Beyond T2 with three-electron density matrices: propadienone (H₂CCCO) with its H1–C1–C2–C3 dihedral at 125°, (6e, 6o)

The model geometry is planar Cs, with these bond lengths in Å: C1–C2 1.31; C2–C3 1.27; C3–O 1.17; C1–H1 1.08; C1–H2 1.08. Angles: C3–C2–C1 160°, O–C3–C2 169°, H1–C1–C2 121°, H2–C1–C2 123°. Dihedrals: O–C3–C2–C1 180°, C3–C2–C1–H1 180°. From there the two halves turn rigidly about C1–C2, until the dihedral H1–C1–C2–C3 is 125°. H is the Coulomb Hamiltonian of 6 electrons in the 6 natural orbitals of a singlet CASSCF/cc-pVDZ solution, with 11 inner orbitals kept full. This finite model is defined by its integrals in double precision, and its lower bounds say nothing about the continuum.

Orbitals (main atomic weights):
1: π(C2–C3, C3–O); O 2p 40%, C3 2p 35%
2: π(C2–C3); C2 2p 49%, C3 2p 27%
3: π(C1–C2); C1 2p 40%, C2 2p 37%
4: π*(C1–C2, C3–O); C1 2p 46%, C3 2p 18%, C2 2p 17%
5: π*(C2–C3, C3–O); C3 2p 49%, C2 2p 33%
6: π*(C2–C3, C3–O); C3 2p 42%, C2 2p 31%

The determinant Φ with occupations |222000⟩ lies at −189.5432 hartree. E is H's lowest singlet eigenvalue, in millihartree (mEh) from there, and −E will be called the correlation energy. How much of the gap that the two-electron conditions leave do the four three-electron conditions close, and which of them matter?

Energy bounds are rounded outwards (lower ones down, upper ones up). The gaps and percentages that follow come from the printed numbers, except the last sentence's shares, which are rounded to add up to 100%.

⟨H⟩ is linear in the one- and two-electron density matrices (the moments), so its minimum under conditions that every state obeys is a lower bound, here certified in interval arithmetic. The minimizing moments are called the optimum. With annihilators a, occupations n = a†a and their total N, ⟨B†B⟩ ≥ 0 for any linear combination B of monomials aa (D), a†a† (Q) or a†a (G). For aaa (T1) or a†aa (T2), the three-electron terms cancel in ⟨B†B + BB†⟩ ≥ 0. The moments are spin-invariant, and obey the sum rules ⟨X(N − 6)⟩ = ⟨XS_z⟩ = 0 for X = 1 or a†a.

Full CI (175 singlet functions) gives a state Ψ with the leading weights |222000⟩ 0.892, |220200⟩ 0.041, |202020⟩ 0.014, |121101⟩ 0.012, |022200⟩ 0.0039, |022002⟩ 0.0035. Ψ proves E ≤ −91.4915 and is numerically exact, so a lower bound's gap to that is its own slack. With two-electron moments alone:
conditions | E ≥ | gap | gap over −E | seconds
DQG | −100.82 | 9.3285 | 10% | 0.2
DQG+T1 | −94.01 | 2.5185 | 2.8% | 0.3
DQG+T1+T2 | −91.840 | 0.3485 | 0.38% | 1.8

T1 and T2 each ask only that a sum of two squares be positive. With three-electron moments as further unknowns, each square can be held positive alone: ⟨B†B⟩ ≥ 0 for B of type aaa (D3) and a†a†a† (Q3), which add up to T1, and a†aa (E3) and a†a†a (F3), which add up to T2. The sum rules, now also with X = a†a†aa, tie the 20 electron triples to the 15 pairs. The unknowns grow from 372 to 3,067, and the new conditions are matrices of these sizes.
operators | size
D3, Q3, spin 1/2 | 70
D3, Q3, spin 3/2 | 20
E3, F3, spin 1/2 | 216
E3, F3, spin 3/2 | 90

Each line below adds some of them to DQG+T1+T2. An eigenvalue is the least value of a condition's mean square over B with coefficients of norm 1, and the last column has those below −10⁻⁵ of the conditions left out, at the optimum found. That optimum is uncertified. Its three-electron moments do not enter ⟨H⟩ and need not be unique, so one violated inequality can sometimes be mended at no cost, even where the whole condition cannot.
added | E ≥ | gap over −E | share of the DQG+T1+T2 gap closed | seconds | eigenvalues
D3 and Q3 | −91.836 | 0.38% | 1.1% | 24 | E3 −0.0028, F3 −0.0028
E3 | −91.5461 | 0.060% | 84% | 30 | D3 −0.00001, Q3 −0.00036, F3 −0.00054
F3 | −91.5584 | 0.073% | 81% | 28 | D3 −0.00027, Q3 −0.00002, E3 −0.00044
E3 and F3 | −91.5047 | 0.014% | 96% | 34 | –
all four | −91.5041 | 0.014% | 96% | 39 | –

With D3 and Q3, the optimum violates F3, for example on orbitals 1 [π(C2–C3, C3–O)], 2 [π(C2–C3)], 3 [π(C1–C2)], 4 [π*(C1–C2, C3–O)] and 5, 6 [π*(C2–C3, C3–O)]. Take B₁ = a†₄↑a†₆↑a₃↓, B₂ = a†₃↑a†₆↑a₄↓, B₃ = a†₁↑a†₅↑a₂↓ and B₄ = a†₁↑a†₂↑a₅↓.
rounded mean of | Ψ | optimum
B₁†B₁ = n₃↓(1−n₄↑)(1−n₆↑) = n₃↓ − n₃↓n₄↑ − n₃↓n₆↑ + n₃↓n₄↑n₆↑ | 0.91349 | 0.91272
B₂†B₂ = (1−n₃↑)n₄↓(1−n₆↑) | 0.04239 | 0.04292
B₃†B₃ = (1−n₁↑)n₂↓(1−n₅↑) | 0.01763 | 0.01763
B₄†B₄ = (1−n₁↑)(1−n₂↑)n₅↓ | 0.00071 | 0.00065
B₁†B₂ = −(1−n₆↑)a†₃↑a†₃↓a₄↓a₄↑ | 0.19450 | 0.19563
B₁†B₃ = a†₃↓a₆↑a₄↑a†₁↑a†₅↑a₂↓ = −a†₁↑a†₃↓a†₅↑a₆↑a₄↑a₂↓ | −0.00011 | 0.00037
B₁†B₄ = a†₃↓a₆↑a₄↑a†₁↑a†₂↑a₅↓ = −a†₁↑a†₂↑a†₃↓a₆↑a₅↓a₄↑ | −0.00038 | 0.00053
B₂†B₃ = a†₄↓a₆↑a₃↑a†₁↑a†₅↑a₂↓ = −a†₁↑a†₄↓a†₅↑a₆↑a₃↑a₂↓ | −0.00001 | 0.00014
B₂†B₄ = a†₄↓a₆↑a₃↑a†₁↑a†₂↑a₅↓ = −a†₁↑a†₂↑a†₄↓a₆↑a₅↓a₃↑ | −0.00010 | −0.00058
B₃†B₄ = −(1−n₁↑)a†₂↑a†₂↓a₅↓a₅↑ | 0.00323 | 0.00265
For B = 2B₁ − 9B₂ + 2B₃ − 15B₄, the last column gives ⟨B†B⟩ = 4×0.91272 + 81×0.04292 + 4×0.01763 + 225×0.00065 − 36×0.19563 + 8×0.00037 − 60×0.00053 − 36×0.00014 − 270×0.00058 − 60×0.00265 = −0.04799, against 0.11730 in Ψ. T2 lets this pass, because the optimum's ⟨BB†⟩ is about 206, which makes up for it. Imposing this 4×4 block alone gains next to nothing.

The optima can be compared with Ψ. In this selection, n with no arrow counts both spins, and S is an orbital's spin.
rounded mean of | Ψ | all four | DQG+T1+T2 | DQG
n₁ | 1.949 | 1.949 | 1.948 | 1.941
n₂ | 1.946 | 1.946 | 1.945 | 1.935
n₃ | 1.883 | 1.882 | 1.881 | 1.876
n₄ | 0.124 | 0.124 | 0.125 | 0.134
n₅ | 0.054 | 0.054 | 0.055 | 0.063
n₆ | 0.045 | 0.045 | 0.045 | 0.050
a†₄↑a†₄↓a₃↓a₃↑ | −0.197 | −0.197 | −0.198 | −0.206
a†₅↑a†₅↓a₂↓a₂↑ | −0.123 | −0.123 | −0.124 | −0.133
a†₆↑a†₆↓a₁↓a₁↑ | −0.062 | −0.062 | −0.062 | −0.082
S₄·S₆ | −0.015 | −0.015 | −0.015 | −0.011
S₁·S₃ | −0.009 | −0.009 | −0.009 | −0.006

So −91.5041 ≤ E ≤ −91.4915. The three-electron conditions divide the gap by about 0.3485/0.0126 = 28, for 22 times the run time. What is left is the sum of the certificate's squares in Ψ. In the one found, before rounding, E3 holds 50%, F3 holds 44%, Q3 holds 3% and D3 holds 3%.